Three different atoms in a one-dimensional trap

Atoms A, B and C of masses 1, 3 and 2 move on a continuous line, each in a harmonic trap with ħ = ω = 1. Pairs repel by gδ(x − x′), with g(AB) = 0.5, g(AC) = 0.5 and g(BC) = 10. E is the lowest level of odd parity of the internal motion, without the centre of mass's ½.

Bounds are rounded outwards (lower ones down, upper ones up). Gaps come from the printed numbers.

In mass-scaled coordinates this is a plane oscillator, where a pair of reduced mass μ makes a δ line of strength γ = g√μ: 0.5√(3/4) = 0.43301 for AB, 0.5√(2/3) = 0.40825 for AC and 10√(6/5) = 10.954 for BC. Each ordering fills a wedge of angle φ, with cos²φ = (3/4) × (2/3)/1² = 1/2 (45.00°) for BAC, cos²φ = (3/4) × (6/5)/3² = 1/10 (71.57°) for ABC and cos²φ = (2/3) × (6/5)/2² = 1/5 (63.43°) for ACB. Free levels are 2, 2, 4, 4, 4, 4, 6, 6, …, and hard cores on all three pairs give 1 + 180°/71.57° in ABC, so 2 ≤ E ≤ 3.516.

In the free states with (1, 0) and (0, 1) quanta along and across AB, √π V = 0.43301 × [[1, 0], [0, 0]] + 0.40825 × [[1/2, 1/2], [1/2, 1/2]] + 10.954 × [[1/10, −3/10], [−3/10, 9/10]] ≈ [[1.733, −3.082], [−3.082, 10.063]], with eigenvalues 0.717 and 11.079, so first order estimates 2 + 0.717/√π = 2.405.

Weinstein weakens each line by letting it act on only n Hermite modes. With G their free resolvent, each negative eigenvalue of 1/γ + G(ε) is a level lifted above ε. Take ε = 2.35 and the mode x exp(−x²/2), which leaves 0.85 for the motion across. On one line G = Γ(−0.175)/2Γ(0.325) = −1.1813. Between lines whose directions differ by θ, √π G = Σⱼ C(2j, j) 4⁻ʲ cos²ʲ⁻¹θ (cos²θ − 2j sin²θ)/(2j + 2 − ε):
AB and AC, θ = 45.00°: √(1/2) × [−1/0.35 − (1/4)/1.65 − (9/32)/3.65 − (25/128)/5.65 − (245/2048)/7.65 + …], so the whole series gives G = −1.2564
AB and BC, θ = 71.57°: √(1/10) × [−1/0.35 − (17/20)/1.65 − (21/160)/3.65 − (53/3200)/5.65 − 0.00194/7.65 + …], so G = −0.6086
AC and BC, θ = 180° − 63.43°: −√(1/5) × [−1/0.35 − (7/10)/1.65 − (9/40)/3.65 − (23/400)/5.65 − (217/16000)/7.65 + …], so G = 0.8466.
On AB, AC and BC, 1/γ + G = [[2.3094 − 1.1813, −1.2564, −0.6086], [−1.2564, 2.4495 − 1.1813, 0.8466], [−0.6086, 0.8466, 0.0913 − 1.1813]], with eigenvalues −1.38, −0.047 and 2.74. Of two free levels under 2.35, none can stay, so E ≥ 2.35. At 2.4, [[1.336, −1.116, −0.548], [−1.116, 1.477, 0.760], [−0.548, 0.760, −0.882]] lifts one of two, too few.

Rayleigh–Ritz with polynomials in each wedge's polar coordinates gives upper bounds. Gaps are relative to the shift from 2, about 0.357.
n | trial functions | lower | upper | gap | time
1 | 6 | 2.356 | 2.380 | 6.7% | 0.11 s
2 | 18 | 2.35683 | 2.35725 | 0.12% | 0.13 s
4 | 60 | 2.356930 | 2.356948 | 0.0050% | 0.16 s
8 | 126 | 2.3569441 | 2.3569466 | 0.00070% | 0.23 s
16 | 270 | 2.35694614 | 2.35694655 | 0.00011% | 0.40 s
So 2.35694614 ≤ E ≤ 2.35694655. Eight modes give 2.146 without AB (whose trial ⟨V⟩ is 0.172), 2.178 without AC (whose trial ⟨V⟩ is 0.140) and 2.057 without BC (whose trial ⟨V⟩ is 0.0001).

The same methods enclose the other low levels of this symmetry.
level | free | bounds (lower at n = 8) | all cores hard
second | 2 | [3.035210, 3.035233] | 1 + 180°/63.43° ≈ 3.838 in ACB
third | 4 | [4.049472, 4.049474] | 1 + 180°/45.00° ≈ 5.000 in BAC
fourth | 4 | [4.318185, 4.318193] | 3 + 180°/71.57° ≈ 5.515 in ABC
fifth | 4 | [4.997382, 4.997465] | 3 + 180°/63.43° ≈ 5.838 in ACB
sixth | 4 | [5.096572, 5.096575] | 1 + 360°/71.57° ≈ 6.030 in ABC

Scaling all couplings:
g(AB), g(AC), g(BC) | lower at n = 16 | upper
0.05, 0.05, 1 | 2.0399119 | 2.0399120
0.25, 0.25, 5 | 2.1899209 | 2.1899210
1, 1, 20 | 2.6301651 | 2.6301670
5, 5, 100 | 3.3216189 | 3.3216281